Local energies for Rydberg atoms with blockade on a graph of five sites and six bonds

The bonds ⟨ij⟩ are 1–2, 1–3, 2–3, 2–4, 3–4, 3–5. Each atom is 0 or 1 (excited, at energy δ), and bonded atoms are never both excited. Each allowed flip has amplitude −g. Enclose the lowest eigenvalue E₀ for
  (a) g = 3; δ = 2
  (b) g = 2 on site 3 and 1 elsewhere; δ = 1 on sites 1, 4 and −1 elsewhere
  (c) g = 1; δ = 2

Bounds are rounded outwards (lower ones down, upper ones up). Percentages come from the rounded numbers as printed.

(a) No off-diagonal element is positive, so by Perron–Frobenius some ground state is nonnegative and has every symmetry. Up to the site permutation (1 4), the amplitudes (with their weights) are ψ₁ on 00000 (1), ψ₂ on 10000 (2), ψ₃ on 01000 (1), ψ₄ on 00100 (1), ψ₅ on 00001 (1), ψ₆ on 10010 (1), ψ₇ on 10001 (2), ψ₈ on 01001 (1), ψ₉ on 10011 (1). The weight w counts the configurations that share an amplitude. H is symmetric for the squared norm Σ wψ², and ⟨H⟩ = Σ wψ(Hψ)/Σ wψ². On the amplitudes, H acts as
  (Hψ)₁ = −6ψ₂ − 3ψ₃ − 3ψ₄ − 3ψ₅
  (Hψ)₂ = −3ψ₁ + 2ψ₂ − 3ψ₆ − 3ψ₇
  (Hψ)₃ = −3ψ₁ + 2ψ₃ − 3ψ₈
  (Hψ)₄ = −3ψ₁ + 2ψ₄
  (Hψ)₅ = −3ψ₁ + 2ψ₅ − 6ψ₇ − 3ψ₈
  (Hψ)₆ = −6ψ₂ + 4ψ₆ − 3ψ₉
  (Hψ)₇ = −3ψ₂ − 3ψ₅ + 4ψ₇ − 3ψ₉
  (Hψ)₈ = −3ψ₃ − 3ψ₅ + 4ψ₈
  (Hψ)₉ = −3ψ₆ − 6ψ₇ + 6ψ₉
The row sums are −15, −7, −4, −1, −10, −5, −5, −2, −3, so E₀ ≥ −15 (Gershgorin).

For any positive ψ, the lowest level is a weighted average of the entry-by-entry ratios Hψ/ψ, as the overlap of ψ with that nonnegative ground state shows. So the least ratio is a lower bound (Barta), while ⟨H⟩ is an upper bound. ψ = (5, 3, 2, 2, 4, 2, 3, 2, 2) gives Hψ = (−42, −24, −17, −11, −31, −16, −15, −10, −12), with ratios −8.4, −8, −8.5, −5.5, −7.75, −8, −5, −5, −6. The least gives E₀ ≥ −17/2 = −8.5, and ⟨H⟩ = (−210 − 144 − 34 − 22 − 124 − 32 − 90 − 20 − 24)/(25 + 18 + 4 + 4 + 16 + 4 + 18 + 4 + 4) = −700/97 ≤ −7.2164.

ψ = (18, 10, 8, 6, 12, 7, 7, 6, 5) gives Hψ = (−138, −76, −56, −42, −90, −47, −53, −36, −33), with ratios of about −7.67, −7.6, −7, −7, −7.5, −6.71, −7.57, −6, −6.6. The least gives E₀ ≥ −23/3 ≥ −7.6667, and ⟨H⟩ = (−2484 − 1520 − 448 − 252 − 1080 − 329 − 742 − 216 − 165)/(324 + 200 + 64 + 36 + 144 + 49 + 98 + 36 + 25) = −1809/244 ≤ −7.4139.

Hence −7.6667 ≤ E₀ ≤ −7.4139, a gap of 3.4% of the trial energy's depth below the best unsymmetrized configuration (at 0). Numerically (uncertified) E₀ ≈ −7.4305, so the lower bound has 93% of the slack.

(b) Now
  (Hψ)₁ = −2ψ₂ − ψ₃ − 2ψ₄ − ψ₅
  (Hψ)₂ = −ψ₁ + ψ₂ − ψ₆ − ψ₇
  (Hψ)₃ = −ψ₁ − ψ₃ − ψ₈
  (Hψ)₄ = −2ψ₁ − ψ₄
  (Hψ)₅ = −ψ₁ − ψ₅ − 2ψ₇ − ψ₈
  (Hψ)₆ = −2ψ₂ + 2ψ₆ − ψ₉
  (Hψ)₇ = −ψ₂ − ψ₅ − ψ₉
  (Hψ)₈ = −ψ₃ − ψ₅ − 2ψ₈
  (Hψ)₉ = −ψ₆ − 2ψ₇ + ψ₉
The row sums are −6, −2, −3, −3, −5, −1, −3, −4, −2, so E₀ ≥ −6.

ψ = (5, 2, 3, 4, 5, 1, 2, 4, 1) gives Hψ = (−20, −6, −12, −14, −18, −3, −8, −16, −4), with ratios −4, −3, −4, −3.5, −3.6, −3, −4, −4, −4. The least gives E₀ ≥ −4, and ⟨H⟩ = (−100 − 24 − 36 − 56 − 90 − 3 − 32 − 64 − 4)/(25 + 8 + 9 + 16 + 25 + 1 + 8 + 16 + 1) = −409/109 ≤ −3.7522.

ψ = (18, 6, 13, 13, 18, 3, 8, 17, 4) gives Hψ = (−69, −23, −48, −49, −69, −10, −28, −65, −15), with ratios of about −3.83, −3.83, −3.69, −3.77, −3.83, −3.33, −3.5, −3.82, −3.75. The least gives E₀ ≥ −23/6 ≥ −3.8334, and ⟨H⟩ = (−1242 − 276 − 624 − 637 − 1242 − 30 − 448 − 1105 − 60)/(324 + 72 + 169 + 169 + 324 + 9 + 128 + 289 + 16) = −3.776.

Hence −3.8334 ≤ E₀ ≤ −3.776, a gap of 3.2% of the trial energy's depth below the best unsymmetrized configuration (at −2). Numerically E₀ ≈ −3.7789, so the lower bound has 95% of the slack.

(c) Now
  (Hψ)₁ = −2ψ₂ − ψ₃ − ψ₄ − ψ₅
  (Hψ)₂ = −ψ₁ + 2ψ₂ − ψ₆ − ψ₇
  (Hψ)₃ = −ψ₁ + 2ψ₃ − ψ₈
  (Hψ)₄ = −ψ₁ + 2ψ₄
  (Hψ)₅ = −ψ₁ + 2ψ₅ − 2ψ₇ − ψ₈
  (Hψ)₆ = −2ψ₂ + 4ψ₆ − ψ₉
  (Hψ)₇ = −ψ₂ − ψ₅ + 4ψ₇ − ψ₉
  (Hψ)₈ = −ψ₃ − ψ₅ + 4ψ₈
  (Hψ)₉ = −ψ₆ − 2ψ₇ + 6ψ₉
The row sums are −5, −1, 0, 1, −2, 1, 1, 2, 3, so E₀ ≥ −5.

ψ = (5, 2, 2, 2, 2, 1, 1, 1, 1) gives Hψ = (−10, −3, −2, −1, −4, −1, −1, 0, 3), with ratios −2, −1.5, −1, −0.5, −2, −1, −1, 0, 3. The least gives E₀ ≥ −2, and ⟨H⟩ = (−50 − 12 − 4 − 2 − 8 − 1 − 2 + 3)/(25 + 8 + 4 + 4 + 4 + 1 + 2 + 1 + 1) = −1.52.

ψ = (20, 7, 7, 6, 8, 3, 3, 3, 2) gives Hψ = (−35, −12, −9, −8, −13, −4, −5, −3, 3), with ratios of about −1.75, −1.71, −1.29, −1.33, −1.625, −1.33, −1.67, −1, 1.5. The least gives E₀ ≥ −7/4 = −1.75, and ⟨H⟩ = (−700 − 168 − 63 − 48 − 104 − 12 − 30 − 9 + 6)/(400 + 98 + 49 + 36 + 64 + 9 + 18 + 9 + 4) = −376/229 ≤ −1.6419.

Hence −1.75 ≤ E₀ ≤ −1.6419, a gap of 6.6% of the trial energy's depth below the best unsymmetrized configuration (at 0). Numerically E₀ ≈ −1.6574, so the lower bound has 86% of the slack.